A lower bound from overlapping impurity models for a C₁₄H₁₂ hydrocarbon with two hexagons in the Hubbard model

The molecule is C₁₄H₁₂, with the SMILES C=CC=C1C=CC2=CC=CC=C2C1=C. Its 14 carbons, numbered in that order, have one π orbital each, and the 15 bonds are 1–2–…–14, 4–13 and 7–12. The Hamiltonian is H = −t Σ hᵢⱼ + U Σ nᵢ↑nᵢ↓, where hᵢⱼ = Σσ (c†ᵢσ cⱼσ + h.c.) hops along a bond. Here t = 1 and U = 3, so energies are in units of t.

We bound E₀, the lowest energy of this finite lattice model with 14 π electrons, by writing H as small impurity models plus free electrons.

Bounds are rounded outwards (lower ones down, upper ones up). Gaps and their percentages come from the printed numbers.

The Hückel levels are ±2.400, ±1.878, ±1.414 (twice), ±1, ±0.800 and ±0.278, so 14 free electrons close a shell below a gap of 0.556. The best determinant found, which breaks spin symmetry with |n↑ − n↓| up to 0.80, gives −8.769 and a matrix-product state of bond dimension 320 gives E₀ ≤ −10.231. The difference, 1.462, serves as the correlation energy.

Let P be the spin-summed density matrix of free electrons at a temperature τ. For τ = 0.7, the best of seven tried for single atoms, the chemical potential is 0.00 and the occupations, each rounded from its full value, are 1.94, 1.87, 1.77 (×2), 1.61, 1.52, 1.20, 0.80, 0.48, 0.39, 0.23 (×2), 0.13 and 0.06. In P, atom i is tied to just one other orbital, its bath fᵢ ∝ Σ Pᵢⱼcⱼ over j ≠ i. Since 3n↑n↓ = 1.5(n − 1)² + 1.5(n − 1), we take from H, for each atom, the two-orbital piece 1.5(nᵢ − 1)² − vΣσ(c†ᵢσfᵢσ + h.c.), with fᵢ normalized. What remains has no interaction, and the lowest energies of all the parts add up to a lower bound, although the fᵢ overlap. A piece's lowest energy is 0.75 − √(0.5625 + 4v²). Below, fᵢ is row i of 100P, rounded and without its smallest entries; v is tuned; and the slack is the piece's mean in the trial state less its bound.

atom | fᵢ ∝ | v | energy ≥ | slack
1 | 55c₂ − 6c₄ | 0.38 | −0.3178 | 0.066
2 | 55c₁ + 49c₃ − 5c₅ − 4c₁₃ | 0.7 | −0.8383 | 0.083
3 | 49c₂ + 46c₄ − 5c₆ − 5c₁₄ − 3c₁₂ | 0.47 | −0.4526 | 0.137
4 | 46c₃ + 46c₅ + 41c₁₃ − 8c₇ − 6c₁ − 3c₁₁ | 0.66 | −0.7682 | 0.130
5 | 51c₆ + 46c₄ − 8c₁₂ − 5c₂ − 5c₈ − 4c₁₄ | 0.56 | −0.5980 | 0.095
6 | 51c₅ + 46c₇ − 8c₁₃ − 5c₃ − 5c₉ − 3c₁₁ | 0.53 | −0.5485 | 0.104
7 | 46c₆ + 46c₈ + 43c₁₂ − 10c₁₀ − 8c₄ − 4c₁₄ | 0.69 | −0.8207 | 0.107
8 | 51c₉ + 46c₇ − 10c₁₁ − 5c₅ − 3c₁₃ | 0.52 | −0.5323 | 0.089
9 | 51c₈ + 50c₁₀ − 10c₁₂ − 5c₆ | 0.58 | −0.6314 | 0.077
10 | 51c₁₁ + 50c₉ − 10c₇ − 4c₁₃ | 0.58 | −0.6314 | 0.081
11 | 51c₁₀ + 47c₁₂ − 10c₈ − 5c₁₄ − 3c₄ − 3c₆ | 0.55 | −0.5814 | 0.083
12 | 47c₁₁ + 43c₇ + 42c₁₃ − 10c₉ − 8c₅ − 3c₃ | 0.6 | −0.6651 | 0.113
13 | 51c₁₄ + 42c₁₂ + 41c₄ − 8c₆ − 4c₂ − 4c₁₀ − 3c₈ | 0.72 | −0.8737 | 0.111
14 | 51c₁₃ − 5c₃ − 5c₁₁ − 4c₅ − 4c₇ | 0.36 | −0.2897 | 0.087

The 14 pieces add up to at least −8.5491. H's one-body matrix less theirs has eigenvalues e = ±0.872, ±0.451, ±0.185, ±0.159, ±0.024, ±0.006 and ±0.001, and the remainder is Σ e(n − 1) over those orbitals. With 14 electrons Σ e(n − 1) is at least −3.397, so E₀ ≥ −3.397 − 8.5491 = −11.9461. The 14 pieces' slacks add up to 1.363, which is 79% of the 1.7151 between this and the upper bound. The pieces take so much hopping that the gap at the Fermi level shrinks from 0.556 to almost nothing in the remainder.

With P unrounded, τ sets how far the baths reach. A piece can also be a bond with its baths (orthogonalized to it and each other), any one-body terms and tuned shares of U. Each bound is found and verified in about 0.2 s for atoms and 1.3 s for bonds, and gaps are shares of the correlation energy.

τ | neighbours' share of Σ Pᵢⱼ², i ≠ j | E₀ ≥ from 14 atoms | gap | E₀ ≥ from 15 bonds | gap
0.1 | 86% | −13.125 | 198% | −11.249 | 70%
0.2 | 89% | −12.685 | 168% | −11.220 | 68%
0.3 | 92% | −12.372 | 146% | −11.133 | 62%
0.5 | 96% | −12.047 | 124% | −10.934 | 48%
0.7 | 98% | −11.961 | 118% | −10.822 | 40%
1 | 99% | −11.996 | 121% | −10.785 | 38%
2 | 99.9% | −12.195 | 134% | −10.993 | 52%

Without baths, the bounds and gaps are −18.366 (556%) for atoms, −15.617 (368%) for bonds, −12.784 (175%) for triples and −11.274 (71%) for connected sets of four. At best, −10.785 ≤ E₀ ≤ −10.231. At other U, the best of those temperatures give:

U | best determinant | E₀ ≤ | τ | E₀ ≥ from atoms | gap | τ | E₀ ≥ from bonds | gap
0.5 | −16.615 | −16.681 | 0.2 | −16.883 | 306% | 0.1 | −16.725 | 67%
1 | −14.865 | −15.130 | 0.3 | −15.669 | 203% | 0.1 | −15.265 | 51%
2 | −11.487 | −12.422 | 0.5 | −13.634 | 130% | 0.7 | −12.824 | 43%
4 | −6.940 | −8.518 | 1 | −10.547 | 129% | 1 | −9.151 | 40%
8 | −3.674 | −4.825 | 2 | −6.792 | 171% | 2 | −5.385 | 49%